Closed walks for free fermions on an infinite decorated chain of three sites per cell

Each site has one fermion mode, and the number of particles is free. H is the sum of h over all shifts of the site numbers by multiples of 3. Enclose the ground-state energy per cell, e₀, for
  (a) h = (−3c₁†c₂ − 2c₁†c₄ − c₁†c₅ − c₂†c₃ − 2c₃†c₆ + h.c.) + c₁†c₁ + c₂†c₂ + c₃†c₃
  (b) h = (c₁†c₂ + c₁†c₄ − c₁†c₅ + c₂†c₃ + c₃†c₆ + h.c.) + c₁†c₁ + c₂†c₂ + c₃†c₃
  (c) h = (−2c₁†c₂ − c₁†c₄ + c₁†c₅ + c₂†c₃ − 2c₃†c₆ + h.c.)

Bounds, including intermediate ones, are rounded outwards (lower ones down, upper ones up). Percentages come from the rounded numbers as printed.

(a) Let T be the one-particle matrix, with traces per cell. Filling its negative levels gives e₀ = (tr T − S)/2, with S = tr |T|. S is bounded through the traces of powers of T, which are sums over closed walks. Here tr T = 3. Applied to each site's unit vector, T, T² and T³ give the nonzero amplitudes (with × marking repeats)
  site 1: {−3, −2 ×2, −1, 1}, {−4, −1 ×2, 1, 2, 3, 4 ×3, 6, 19}, {−63, −61 ×2, −13, −12 ×2, −9 ×2, −8 ×2, −4 ×2, 5 ×2, 31}
  site 2: {−3, −1 ×2, 1}, {−4, −2, 2 ×3, 3 ×2, 4, 6, 12}, {−63, −22, −13 ×3, −12, −9, −6 ×2, −4 ×3, 3 ×2, 5, 22}
  site 3: {−2 ×2, −1, 1}, {−4 ×2, −2, 1, 2 ×2, 3, 4 ×2, 10}, {−34 ×2, −22, −12, −9, −8 ×2, −4 ×3, 3 ×2, 5, 12 ×2, 28}
Their squared norms add up to tr T² = 19 + 12 + 10 = 41, tr T⁴ = 477 + 246 + 186 = 909 and tr T⁶ = 13201 + 5832 + 4312 = 23345. By Hölder's inequality, √((tr T²)³/tr T⁴) ≤ S ≤ √(n tr T²) for n sites. That is √(41³/909) ≤ S ≤ √(3·41), or 8.7075 ≤ S ≤ 11.0906.

By the rows' sums of absolute values, every level has a size x between 0 and 9. Sum over the levels a polynomial that is nonnegative there, and whose only odd power is x:
  (2x − 7)²(9 − x)(x + 16) = −4x⁴ + 723x² − 4375x + 7056, so S ≤ (−4·909 + 723·41 + 7056·3)/4375 = 1887/175 ≤ 10.7829
  (x² − 7x + 10)²(x² + 14x + 59) = x⁶ − 68x⁴ + 2211x² − 6860x + 5900, so S ≤ (23345 − 68·909 + 2211·41 + 5900·3)/6860 ≤ 10.1872
Finally, e₀ = (3 − S)/2.

Hence −3.5936 ≤ e₀ ≤ −2.8537, a gap of 17% of the upper bound's depth below the spectrum's mean (at 3/2). A grid of wavevectors gives −3.368 (uncertified).

(b) Here tr T = 3. Applied to each site's unit vector, T, T² and T³ give the nonzero amplitudes
  site 1: {−1, 1 ×4}, {−1 ×3, 1 ×7, 5}, {−6, −2, −1 ×3, 1 ×7, 2, 6, 7 ×2, 9}
  site 2: {−1, 1 ×3}, {−1 ×4, 1 ×4, 2, 4}, {−6, −1 ×4, 1 ×4, 2 ×2, 6, 8 ×2}
  site 3: {1 ×4}, {−1, 1 ×5, 2 ×3, 4}, {−2, −1, 1 ×5, 2 ×3, 3 ×2, 8 ×3, 10}
So tr T² = 5 + 4 + 4 = 13, tr T⁴ = 35 + 28 + 34 = 97 and tr T⁶ = 269 + 216 + 332 = 817. By Hölder's inequality, √(13³/97) ≤ S ≤ √(3·13), or 4.7591 ≤ S ≤ 6.2450.

Now x ≤ 5:
  (x − 2)²(5 − x)(x + 9) = −x⁴ + 57x² − 196x + 180, so S ≤ (−97 + 57·13 + 180·3)/196 = 296/49 ≤ 6.0409
  (x² − 4x + 3)²(x² + 8x + 19) = x⁶ − 23x⁴ + 235x² − 384x + 171, so S ≤ (817 − 23·97 + 235·13 + 171·3)/384 = 359/64 ≤ 5.6094
  x(2x − 5)²(5 − x)(8x² + 80x + 225) = −32x⁶ + 1300x⁴ − 18125x² + 28125x, so S ≥ (32·817 − 1300·97 + 18125·13)/28125 ≥ 4.8237
Finally, e₀ = (3 − S)/2.

Hence −1.3047 ≤ e₀ ≤ −0.9118, a gap of 16% of the upper bound's depth below the spectrum's mean (at 3/2). A grid of wavevectors gives −1.181.

(c) Here tr T = 0. Applied to each site's unit vector, T, T² and T³ give the nonzero amplitudes
  site 1: {−2, −1 ×2, 1}, {−2 ×3, −1 ×2, 1 ×3, 2 ×2, 7}, {−18, −13 ×2, −4, −3 ×2, −2, −1 ×2, 1, 4 ×2, 5, 6 ×2, 8, 12}
  site 2: {−2, 1 ×2}, {−2 ×4, −1 ×2, 2 ×2, 6}, {−18, −7 ×2, −4, −2 ×3, 1, 2 ×2, 4 ×3, 5, 12, 14}
  site 3: {−2 ×2, 1}, {−2 ×3, 1, 4 ×2, 9}, {−28 ×2, −8 ×2, −3 ×2, −2 ×2, 4 ×2, 6 ×2, 14}
So tr T² = 7 + 6 + 9 = 22, tr T⁴ = 74 + 62 + 126 = 262 and tr T⁶ = 1040 + 872 + 2022 = 3934. By Hölder's inequality, √(22³/262) ≤ S ≤ √(3·22), or 6.3750 ≤ S ≤ 8.1241.

Now x ≤ 5:
  (2x − 5)²(5 − x)(x + 10) = −4x⁴ + 275x² − 1125x + 1250, so S ≤ (−4·262 + 275·22 + 1250·3)/1125 = 8752/1125 ≤ 7.7796
  (x² − 6x + 8)²(x² + 12x + 44) = x⁶ − 48x⁴ + 1200x² − 3456x + 2816, so S ≤ (3934 − 48·262 + 1200·22 + 2816·3)/3456 ≤ 7.5828
  x(x − 3)²(5 − x)(11x² + 121x + 384) = −11x⁶ + 518x⁴ − 9531x² + 17280x, so S ≥ (11·3934 − 518·262 + 9531·22)/17280 = 977/144 ≥ 6.7847
Finally, e₀ = −S/2.

Hence −3.7914 ≤ e₀ ≤ −3.3923, a gap of 12% of the upper bound's depth below the spectrum's mean (at 0). A grid of wavevectors gives −3.696.